Nine protons and eleven neutrons in the 0h11/2 shell with an attraction in J = 10 pairs alone: bounds on the lowest I = 1, T = 1 level

Nine protons and eleven neutrons occupy one j = 11/2 orbit, a finite basis of 24 states. In MeV,
H = −n₁₀,
where n_J counts the pairs of angular momentum J = 0, …, 11 (isospin 1 for even J, 0 for odd). The lowest level thus has as many J = 10 pairs as its quantum numbers permit. Bound E, the lowest of the five levels with total spin I = 1 and isospin T = 1.

Bounds are rounded outwards (lower ones down, upper ones up), and the certificate's collected terms down. Gaps and percentages come from the printed numbers.

⟨H⟩ depends only on the mean n_J ≥ 0, so minimizing it under any conditions that every state obeys bounds E from below. There are 20·19/2 = 190 pairs, so E ≥ 190·(−1) = −190. Written as a sum over pairs, T² fixes Y = n₀ + n₂ + n₄ + n₆ + n₈ + n₁₀ at T(T + 1)/2 + 3·20·18/8 = 136. Likewise I² fixes X = 2 n₁ + 6 n₂ + 12 n₃ + 20 n₄ + 30 n₅ + 42 n₆ + 56 n₇ + 72 n₈ + 90 n₉ + 110 n₁₀ + 132 n₁₁ at I(I + 1) + 20·18·j(j + 1) = 2 + 12870 = 12872. These sum rules give −116.037, at n₀ ≈ 19.96, n₁ = 54 and n₁₀ ≈ 116.04.

The square of the rank-k multipole operator (k = 2, …, 11) can't be negative. Recoupled into pairs, it is G_k = 20 + 2 Σ R_k(J) n_J ≥ 0, with R_k(J) = −12(−1)^J{11/2 11/2 J; 11/2 11/2 k} (a 6j symbol). The isovector one (k ≥ 1) is G′_k = 60 + 2 (Σ_(J even) − 3 Σ_(J odd)) R_k(J) n_J ≥ 0. The four holes form pairs too. In a channel of w = 2J + 1 (singlet) or 3(2J + 1) (triplet) states, reordering the operators counts h_J = n_J + w(1 − 2·20/24) ≥ 0 of them, so n₀ ≥ 2, n₁ ≥ 2, n₂ ≥ 10, n₃ ≥ 14/3, n₄ ≥ 18, n₅ ≥ 22/3, n₆ ≥ 26, n₇ ≥ 10, n₈ ≥ 34, n₉ ≥ 38/3, n₁₀ ≥ 42 and n₁₁ ≥ 46/3. The SO(5) quasi-spin Casimir gives n₀ = [(20 − v)(10 − v)/4 + t(t + 1) − 2]/12 at seniority v and reduced isospin t. State counting allows (v, t) = (2, 0) and (4, 1), with n₀ = 17/6 and 2, so n₀ ≤ 17/6.

Of these 34 inequalities the minimum violates 18. Each step imposes the violated one that raises the bound most. Only the closest runners-up are named, and bounds come from the unrounded minima.
1. Imposing n₈ ≥ 34 gives E ≥ −93.782, at n₀ = 452/55, n₁ = 54, n₈ = 34 and n₁₀ ≈ 93.78. In its place, G₃ (which was −209) would give −94.030, n₁₁ ≥ 46/3 would give −97.916 and G′₁₁ (which was −254) would give −98.910.
2. Imposing n₁₁ ≥ 46/3 gives E ≥ −75.661, at n₀ ≈ 26.34, n₁ = 116/3, n₈ = 34, n₁₀ ≈ 75.66 and n₁₁ = 46/3. In its place, G₃ (which was −170) would give −75.984, n₆ ≥ 26 would give −76.000 and G′₁₁ (which was −231) would give −79.640.
3. G₃ = 20 − (6006 n₀ + 4998 n₁ + 3198 n₂ + 1006 n₃ − 1058 n₄ − 2450 n₅ − 2730 n₆ − 1722 n₇ + 294 n₈ + 2358 n₉ + 2574 n₁₀ − 2178 n₁₁)/3003 is −154 there. Imposing G₃ ≥ 0 gives E ≥ −61.425, at n₃ ≈ 18.23, n₄ ≈ 40.58, n₅ ≈ 20.43, n₈ = 34, n₁₀ ≈ 61.42 and n₁₁ = 46/3. In its place, G′₁₁ (which was −189) would give −63.008.
4. Imposing n₉ ≥ 38/3 gives E ≥ −51.535, at n₃ ≈ 11.01, n₄ ≈ 50.47, n₅ ≈ 14.99, n₈ = 34, n₉ = 38/3, n₁₀ ≈ 51.53 and n₁₁ = 46/3. In its place, G₄ (which was −64) would give −55.338.
5. G₄ = 20 + (6006 n₀ + 4326 n₁ + 1614 n₂ − 1058 n₃ − 2593 n₄ − 2345 n₅ − 525 n₆ + 1659 n₇ + 2373 n₈ + 333 n₉ − 2871 n₁₀ + 1089 n₁₁)/3003 is −54.6 there. Imposing G₄ ≥ 0 gives E ≥ −46.162, at n₀ ≈ 14.29, n₄ ≈ 15.57, n₅ = 26, n₆ ≈ 25.97, n₈ = 34, n₉ = 38/3, n₁₀ ≈ 46.16 and n₁₁ = 46/3. In its place, n₆ ≥ 26 would give −48.302.
6. Imposing n₇ ≥ 10 gives E ≥ −44.917, at n₀ ≈ 11.77, n₄ ≈ 28.37, n₅ = 16, n₆ ≈ 16.95, n₇ = 10, n₈ = 34, n₉ = 38/3, n₁₀ ≈ 44.92 and n₁₁ = 46/3. In its place, G₅ (which was −20) would give −45.248.
7. Imposing n₆ ≥ 26 gives E ≥ −44.478, at n₁ ≈ 11.59, n₃ ≈ 3.92, n₄ ≈ 31.52, n₅ ≈ 0.493, n₆ = 26, n₇ = 10, n₈ = 34, n₉ = 38/3, n₁₀ ≈ 44.48 and n₁₁ = 46/3. In its place, G₇ (which was −42) would give −44.611.
8. Imposing n₅ ≥ 22/3 gives E ≥ −44.357, at n₀ ≈ 1.01, n₂ ≈ 14.85, n₃ = 26/3, n₄ ≈ 15.78, n₅ = 22/3, n₆ = 26, n₇ = 10, n₈ = 34, n₉ = 38/3, n₁₀ ≈ 44.36 and n₁₁ = 46/3. In its place, n₂ ≥ 10 would give −44.399.
9. G₆ = 20 + (4862 n₀ + 2006 n₁ − 1258 n₂ − 2210 n₃ − 425 n₄ + 1651 n₅ + 1203 n₆ − 1209 n₇ − 1335 n₈ + 1885 n₉ − 803 n₁₀ + 121 n₁₁)/2431 is −6.17 there. Imposing G₆ ≥ 0 gives E ≥ −44.286, at n₀ ≈ 3.26, n₂ ≈ 11.18, n₃ = 26/3, n₄ ≈ 17.28, n₅ = 22/3, n₆ = 26, n₇ = 10, n₈ = 34, n₉ = 38/3, n₁₀ ≈ 44.29 and n₁₁ = 46/3. In its place, n₄ ≥ 18 would give −44.295.
10. Imposing n₁ ≥ 2 gives E ≥ −44.272, at n₀ ≈ 1.76, n₁ = 2, n₂ ≈ 11.80, n₃ = 20/3, n₄ ≈ 18.17, n₅ = 22/3, n₆ = 26, n₇ = 10, n₈ = 34, n₉ = 38/3, n₁₀ ≈ 44.27 and n₁₁ = 46/3. In its place, n₄ ≥ 18 would give −44.275.
11. Imposing n₀ ≥ 2 gives E ≥ −44.265, at n₀ = 2, n₁ = 2, n₂ ≈ 11.41, n₃ = 20/3, n₄ ≈ 18.32, n₅ = 22/3, n₆ = 26, n₇ = 10, n₈ = 34, n₉ = 38/3, n₁₀ ≈ 44.26 and n₁₁ = 46/3.
Now all 34 hold, and G₄ and G₆ are no longer tight. For a certificate, subtract the conditions with rounded multipliers, collect terms, and give all 190 pairs the lowest coefficient:
H ≥ H − 0.55369 h₈ − 1.0743 h₁₁ − 0.096896 G₃ − 0.80872 h₉ − 0.34357 h₇ − 0.16185 h₆ − 0.065049 h₅ − 0.030718 h₁ − 0.03175 h₀ − 0.011874 (Y − 136) + 0.009809 (X − 12872)
≥ −72.796896 + 0.150168 n₀ + 0.150167 n₁ + 0.150167 n₂ + 0.150167 n₃ + 0.150168 n₄ + 0.150168 n₅ + 0.150166 n₆ + 0.150171 n₇ + 0.150170 n₈ + 0.150174 n₉ + 0.150169 n₁₀ + 0.150211 n₁₁
≥ −72.796896 + 190·0.150166 ≥ −44.266. The unrounded certificate, which isn't printed, proves the stronger −44.265.
Leaving out one group at a time, the linear program falls to −46.658 without the hole pairs and to −44.529 without the odd-rank G_k, and can spare seniority, the G′_k or the even-rank G_k.

Trial states in this sector bound E from above. One of greatest G₂, with n_J ≈ 2.06, 2.31, 11.87, 5.23, 18.98, 7.46, 26.09, 10.01, 34.00, 12.67, 43.00, 16.33, gives E ≤ −42.998. The best I = 1, T = 1 vector in 156 determinants (0.1 s), with n_J ≈ 2.45, 2.54, 10.21, 5.35, 19.08, 8.07, 26.26, 10.05, 34.01, 12.67, 44.00, 15.33, gives E ≤ −44.000. The best vector's excess of 0.266 MeV over −44.266 comes from the certificate's terms (multiplier times value in the unrounded state), led by 0.096896·1.28 for G₃ (47%), 0.065049·0.732 for h₅ (18%), 0.16185·0.257 for h₆ (16%), 0.34357·0.0499 for h₇ (6%) and 0.030718·0.536 for h₁ (6%).

For O of the form a†a†a† (T1) or a†a†a (T2), the three-body terms of O†O + OO† ≥ 0 cancel, which leaves 61 matrix conditions on the n_J, of size ≤ 12. Step 11 violates six, above all T2 at rank 5/2 and isospin 1/2. With all 61, a minimum (uncertified) has n_J ≈ 2.00, 2.45, 11.01, 5.82, 18.82, 7.73, 26.00, 10.00, 34.00, 12.67, 44.17, 15.33.
conditions | E ≥ | gap | time
sum rules | −116.037 | 9909% | <1 ms
linear program | −44.265 | 36% | 9 ms
+ T1 | −44.265 | 36% | 30 ms
+ T2 | −44.171 | 24% | 90 ms
Gaps to the upper bound are shares of the 0.727 MeV of binding below −43.273, the mean energy of all T = 1 states. So −44.171 ≤ E ≤ −44.000 MeV, with the lower bound from the T2 row, whose own certificate isn't printed.

Adding ⟨H⟩ ≤ −43.99 (just above the upper bound) and extremizing each n_J encloses its mean in the true lowest state.
J | linear program | + T1, T2
0 | 2.00 to 2.84 | 2.00 to 2.84
1 | 2.00 to 4.00 | 2.00 to 3.51
2 | 10.00 to 12.01 | 10.00 to 12.01
3 | 4.66 to 6.67 | 4.66 to 6.67
4 | 18.00 to 20.01 | 18.00 to 19.96
5 | 7.33 to 9.34 | 7.33 to 9.21
6 | 26.00 to 27.38 | 26.00 to 27.12
7 | 10.00 to 10.79 | 10.00 to 10.59
8 | 34.00 to 34.50 | 34.00 to 34.36
9 | 12.66 to 13.01 | 12.66 to 12.91
10 | 43.99 to 44.27 | 43.99 to 44.18
11 | 15.33 to 15.59 | 15.33 to 15.52